Binary alloy on the honeycomb lattice, with V₁, V₂, W₁ and W₂

The infinite honeycomb lattice consists of the integer points (x, y) with x − y not divisible by 3, with metric R² = x² + xy + y². Each site has an occupation n = 0 or 1, and H = Σ V nᵢnⱼ + Σ W nᵢnⱼnₖ, counting each pair once, with couplings labelled by symmetry class. A solute atom has n = 1, and a host atom n = 0. W₁ acts on every image of the triangle (1,0), (2,0), (0,1) (3 per site). W₂ acts on every image of the right triangle (−1,0), (1,0), (0,1) (6 per site).

class | R² | example | pairs per site
1 | 1 | (1,0) to (0,1) | 3/2
2 | 3 | (2,0) to (0,1) | 3

Bound the least energy per site E₀ at each concentration θ from 0 to 1/2, for (V₁, V₂, W₁, W₂) = (20, 11, 2, 3).

With spatial averages θ = ⟨n⟩, P = ⟨nᵢnⱼ⟩ and T = ⟨nᵢnⱼnₖ⟩, the energy per site is E = (3/2)V₁P₁ + 3V₂P₂ + 3W₁T₁ + 6W₂T₂. An inequality that holds in every state of a small cluster can be averaged over all the cluster's symmetry images. That makes it a linear constraint on these moments in any configuration, periodic or not. Below, a, b, c, … are the values on a cluster's sites, in order, and brackets give the classes of their pairs. Coexisting domains of two structures attain the chord between their points (θ, E). Kanamori's method proves a chord to be E₀ by writing E minus the chord as a sum of nonnegative terms.

For (20, 11, 2, 3), E = 30P₁ + 33P₂ + 6T₁ + 18T₂. A search of periodic cells suggests these structures, with moments (θ, P₁, P₂, T₁, T₂):
I: the pure host; (0, 0, 0, 0, 0); E = 0
II: solute atoms only at (0,1), (2,1), with periods (2,2), (−2,4) (8-site 2×2 cell); (1/4, 0, 0, 0, 0); E = 0
III: solute atoms only where x + y ≡ 0 mod 3 (6-site √3×√3 cell); (1/3, 1/9, 0, 0, 0); E = 10/3
IV: solute atoms only where 4x − y ≡ 1, 4, 8, 11, 17, 19 mod 24 (16-site cell); (3/8, 1/24, 1/8, 0, 0); E = 43/8
V: solute atoms only at (0,−1), (2,0), (4,0), (−1,1), (0,1), (5,1), (1,2), (0,4), with periods (3,3), (−3,6) (18-site 3×3 cell); (4/9, 2/27, 5/27, 0, 1/27); E = 9
VI: solute atoms only where 4x − y ≡ 1, 2, 4, 11 mod 12 (8-site cell); (1/2, 1/6, 1/6, 0, 1/12); E = 12

Chord I–II is exact, as E = 30P₁ + 33P₂ + 6T₁ + 18T₂ ≥ 0.
On the centred triangle a (1,−1), b (1,0), c (2,0), d (0,1) [ab, bc, bd in class 1; ac, ad, cd in 2; abc, abd, bcd in T₁], L₁ = ⟨acd(1−b) + (1−a)(1−b)(1−c)(1−d)⟩ = 1 − 4θ + 3P₁ + 3P₂ − 3T₁ ≥ 0.
Chord II–III is exact, as E − (40θ − 10) = 10L₁ + 3P₂ + 36T₁ + 18T₂ ≥ 0.
On the regular hexagon a (1,0), b (2,0), c (0,1), d (2,1), e (0,2), f (1,2), add these lines, whose means follow the arrows:
  −3(a + b + c + d + e + f) → −18θ
  ad + ae + bc + bf + cf + de → 6P₂
  2(abc + abd + ace + bdf + cef + def) → 12T₁
  2(abe + abf + acd + acf + adf + aef + bcd + bce + bde + bef + cde + cdf) → 24T₂
Over 2⁶ states the least sum is −6, so L₂ = 1 − 3θ + P₂ + 2T₁ + 4T₂ ≥ 0.
Chord III–IV is exact, as E − (49θ − 13) = 10L₁ + 3L₂ + 30T₁ + 6T₂ ≥ 0.
On a (2,−2), b (3,−2), c (0,−1), d (1,−1), e (3,−1), f (−1,0), g (1,0), k (2,0), l (−1,1), m (0,1), o (2,1), p (0,2), r (1,2), add:
  −6(b + f + r) − 9(a + c + e + l + o + p) − 12(d + g + k + m) → −120θ
  6(ad + cd + ek + ko + lm + mp) + 3(ab + be + cf + fl + or + pr) → 54P₁
  6(ac + eo + lp) + 3(ag + bd + bk + cg + df + eg + fm + gl + go + gp + kr + mr) → 54P₂
  4(dgk + dgm + gkm) − 6(acd + eko + lmp) → −6T₁
  3(abg + ade + adk + aek + agk + bdg + beg + bgk + cdl + cdm + cfg + cgm + clm + deg + dek + dfg + dgl + dlm + fgl + fgm + gkp + gkr + gmo + gmr + gor + gpr + kmo + kmp + kop + mop) → 90T₂
Over 2¹³ states the least sum is −36, so L₃ = 6 − 20θ + 9P₁ + 9P₂ − T₁ + 15T₂ ≥ 0.
Chord IV–V is exact, as E − ((261/5)θ − 71/5) = (44/5)L₁ + 3L₂ + (2/5)L₃ + (134/5)T₁ ≥ 0.
On (1,0), (2,0), (0,1) [ab, ac in 1; bc in 2], the integer N = a+b+c has ⟨N⟩ = 3θ and ⟨N²⟩ = 3θ + 4P₁ + 2P₂, so (N−1)(N−2) ≥ 0 gives L₄ = 1 − 3θ + 2P₁ + P₂ ≥ 0.
Chord V–VI is exact, as E − (54θ − 15) = 9L₁ + (9/2)L₂ + (3/2)L₄ + 24T₁ ≥ 0.

The formation energies E − 87θ are −87/4 (II), −77/3 (III), −109/4 (IV), −89/3 (V) and −63/2 (VI). A linear program at fixed θ also bounds E₀, starting from the range that the one-site moment leaves each term alone (Fréchet's inequalities). The table gives its bound at the θ of II, III, IV, V and VI as larger clusters are admitted, and the worst gap there, relative to the 27/4 by which VI beats a random arrangement with the same θ, which has E = 75/4.

θ | 1/4 | 1/3 | 3/8 | 4/9 | 1/2 | gap
each term alone (Fréchet) | 0 | 0 | 0 | 0 | 0 | 178%
plus L on ≤ 3 sites | 0 | 0 | 15/8 | 5 | 15/2 | 67%
plus L on ≤ 4 sites | 0 | 10/3 | 5 | 70/9 | 10 | 30%
plus L on ≤ 6 sites | 0 | 10/3 | 43/8 | 9 | 12 | 0
plus L on ≤ 13 sites | 0 | 10/3 | 43/8 | 9 | 12 | 0

The searches whose results were kept took 0.7 s.